Masses 1, 1 and 10 with charges 1, 1 and 1 in a 3D trap, at coupling 0.2

In the 3D continuum (ħ = 1), with no exchange symmetry imposed,
H = p₁²/2 + p₂²/2 + p₃²/20 + r₁²/2 + r₂²/2 + r₃²/2 + 0.2/r₁₂ + 0.2/r₁₃ + 0.2/r₂₃.
Bound the lowest energy E.

Final and intermediate bounds are rounded outwards (lower ones down, upper ones up), with their coefficients rounded in the safe direction. Gaps come from the printed bounds.

1. No repulsion. Dropping the positive repulsion leaves independent oscillators, so E ≥ (3/2)(1 + 1 + √10/10) ≥ 3.4743.

2. Tangents. By convexity in r², g/r ≥ 3g/(2d) − gr²/(2d³):
d = 1.8: 0.2/r₁₂ ≥ 0.16666 − 0.035r₁₂²/2
d = 1.5: 0.2/r₁₃ ≥ 0.2 − 0.060r₁₃²/2
d = 1.5: 0.2/r₂₃ ≥ 0.2 − 0.060r₂₃²/2
The potential is then at least 0.56666 + Σ Kᵢⱼrᵢ·rⱼ/2, with K = [0.905, 0.035, 0.06; 0.035, 0.905, 0.06; 0.06, 0.06, 0.88].

3. A sum of squares. For symmetric B and the mass matrix M, Σ ‖(∇ⱼ + (Br)ⱼ)ψ‖²/(2mⱼ) ≥ 0 says that the kinetic energy plus r·BM⁻¹Br/2 is at least (3/2)Σ Bᵢᵢ/mᵢ. B = [0.94, 0.02, 0.05; 0.02, 0.94, 0.05; 0.05, 0.05, 2.94] leaves
K − BM⁻¹B = [0.02075, −0.00285, −0.0027; −0.00285, 0.02075, −0.0027; −0.0027, −0.0027, 0.01064],
which is diagonally dominant, hence nonnegative. Dropping it, E ≥ 0.56666 + (3/2)(0.94 + 0.94 + 2.94/10) ≥ 3.8276.

4. A Gaussian trial state. In exp(−r·Cr/20), ⟨pᵢ²⟩ = 0.15Cᵢᵢ, and each Cartesian component has the covariance 5C⁻¹. A component of rᵢⱼ has the variance σ² = 5(C⁻¹ᵢᵢ + C⁻¹ⱼⱼ − 2C⁻¹ᵢⱼ), and ⟨1/rᵢⱼ⟩ = √(2/π)/σ. Take C = [9, 0, 1; 0, 9, 1; 1, 1, 29], whose leading minors are 9, 81, 2331, with C⁻¹ = [260, 1, −9; 1, 260, −9; −9, −9, 81]/2331.
Kinetic energy: 0.075(9 + 9 + 29/10) = 1.5675
Trap: (15/2)(260 + 260 + 81)/2331 ≤ 1.93372
Repulsion: √(932.4/π)·(0.2/√518 + 0.2/√359 + 0.2/√359) ≤ 0.51509
So E ≤ 1.5675 + 1.93372 + 0.51509 ≤ 4.0164.

Result: 3.8276 ≤ E ≤ 4.0164. The gap is 34.8% of the trial energy's rise above step 1, 0.5421.

Second case. With no exchange symmetry imposed,
H = p₁²/2 + p₂²/2 + p₃²/20 + r₁²/2 + r₂²/2 + r₃²/2 + 0.5/r₁₂ + 0.5/r₁₃ + 0.5/r₂₃.

1. No repulsion. Dropping the positive repulsion leaves independent oscillators, so E ≥ (3/2)(1 + 1 + √10/10) ≥ 3.474.

2. Tangents. By convexity in r², g/r ≥ 3g/(2d) − gr²/(2d³):
d = 2: 0.5/r₁₂ ≥ 0.375 − 0.063r₁₂²/2
d = 1.6: 0.5/r₁₃ ≥ 0.4687 − 0.123r₁₃²/2
d = 1.6: 0.5/r₂₃ ≥ 0.4687 − 0.123r₂₃²/2
The potential is then at least 1.3124 + Σ Kᵢⱼrᵢ·rⱼ/2, with K = [0.814, 0.063, 0.123; 0.063, 0.814, 0.123; 0.123, 0.123, 0.754].

3. A sum of squares. B = [0.89, 0.03, 0.1; 0.03, 0.89, 0.1; 0.1, 0.1, 2.69] leaves
K − BM⁻¹B = [0.02, 0.0086, 0.0041; 0.0086, 0.02, 0.0041; 0.0041, 0.0041, 0.01039],
which is diagonally dominant, hence nonnegative. Dropping it, E ≥ 1.3124 + (3/2)(0.89 + 0.89 + 2.69/10) ≥ 4.385.

4. A Gaussian trial state. Take C = [9, 1, 1; 1, 9, 1; 1, 1, 25], whose leading minors are 9, 80, 1984, with C⁻¹ = [224, −24, −8; −24, 224, −8; −8, −8, 80]/1984.
Kinetic energy: 0.075(9 + 9 + 25/10) = 1.5375
Trap: (15/2)(224 + 224 + 80)/1984 ≤ 1.9960
Repulsion: √(793.6/π)·(0.5/√496 + 0.5/√320 + 0.5/√320) ≤ 1.2454
So E ≤ 1.5375 + 1.9960 + 1.2454 ≤ 4.779.

Result: 4.385 ≤ E ≤ 4.779. The gap is 30.2% of the trial energy's rise above step 1, 1.305.

Third case. With no exchange symmetry imposed,
H = p₁²/2 + p₂²/2 + p₃²/20 + r₁²/2 + r₂²/2 + r₃²/2 + 1/r₁₂ + 1/r₁₃ + 1/r₂₃.

1. No repulsion. As in the last case.

2. Tangents. By convexity in r², g/r ≥ 3g/(2d) − gr²/(2d³):
d = 2: 1/r₁₂ ≥ 0.75 − 0.125r₁₂²/2
d = 1.7: 1/r₁₃ ≥ 0.8823 − 0.204r₁₃²/2
d = 1.7: 1/r₂₃ ≥ 0.8823 − 0.204r₂₃²/2
The potential is then at least 2.5146 + Σ Kᵢⱼrᵢ·rⱼ/2, with K = [0.671, 0.125, 0.204; 0.125, 0.671, 0.204; 0.204, 0.204, 0.592].

3. A sum of squares. B = [0.8, 0.08, 0.18; 0.08, 0.8, 0.18; 0.18, 0.18, 2.26] leaves
K − BM⁻¹B = [0.02136, −0.00624, 0.00492; −0.00624, 0.02136, 0.00492; 0.00492, 0.00492, 0.01644],
which is diagonally dominant, hence nonnegative. Dropping it, E ≥ 2.5146 + (3/2)(0.8 + 0.8 + 2.26/10) ≥ 5.253.

4. A Gaussian trial state. Take C = [8, 1, 2; 1, 8, 2; 2, 2, 20], whose leading minors are 8, 63, 1204, with C⁻¹ = [156, −16, −14; −16, 156, −14; −14, −14, 63]/1204.
Kinetic energy: 0.075(8 + 8 + 20/10) = 1.35
Trap: (15/2)(156 + 156 + 63)/1204 ≤ 2.3360
Repulsion: √(481.6/π)·(1/√344 + 1/√247 + 1/√247) ≤ 2.2432
So E ≤ 1.35 + 2.3360 + 2.2432 ≤ 5.930.

Result: 5.253 ≤ E ≤ 5.930. The gap is 27.6% of the trial energy's rise above step 1, 2.456.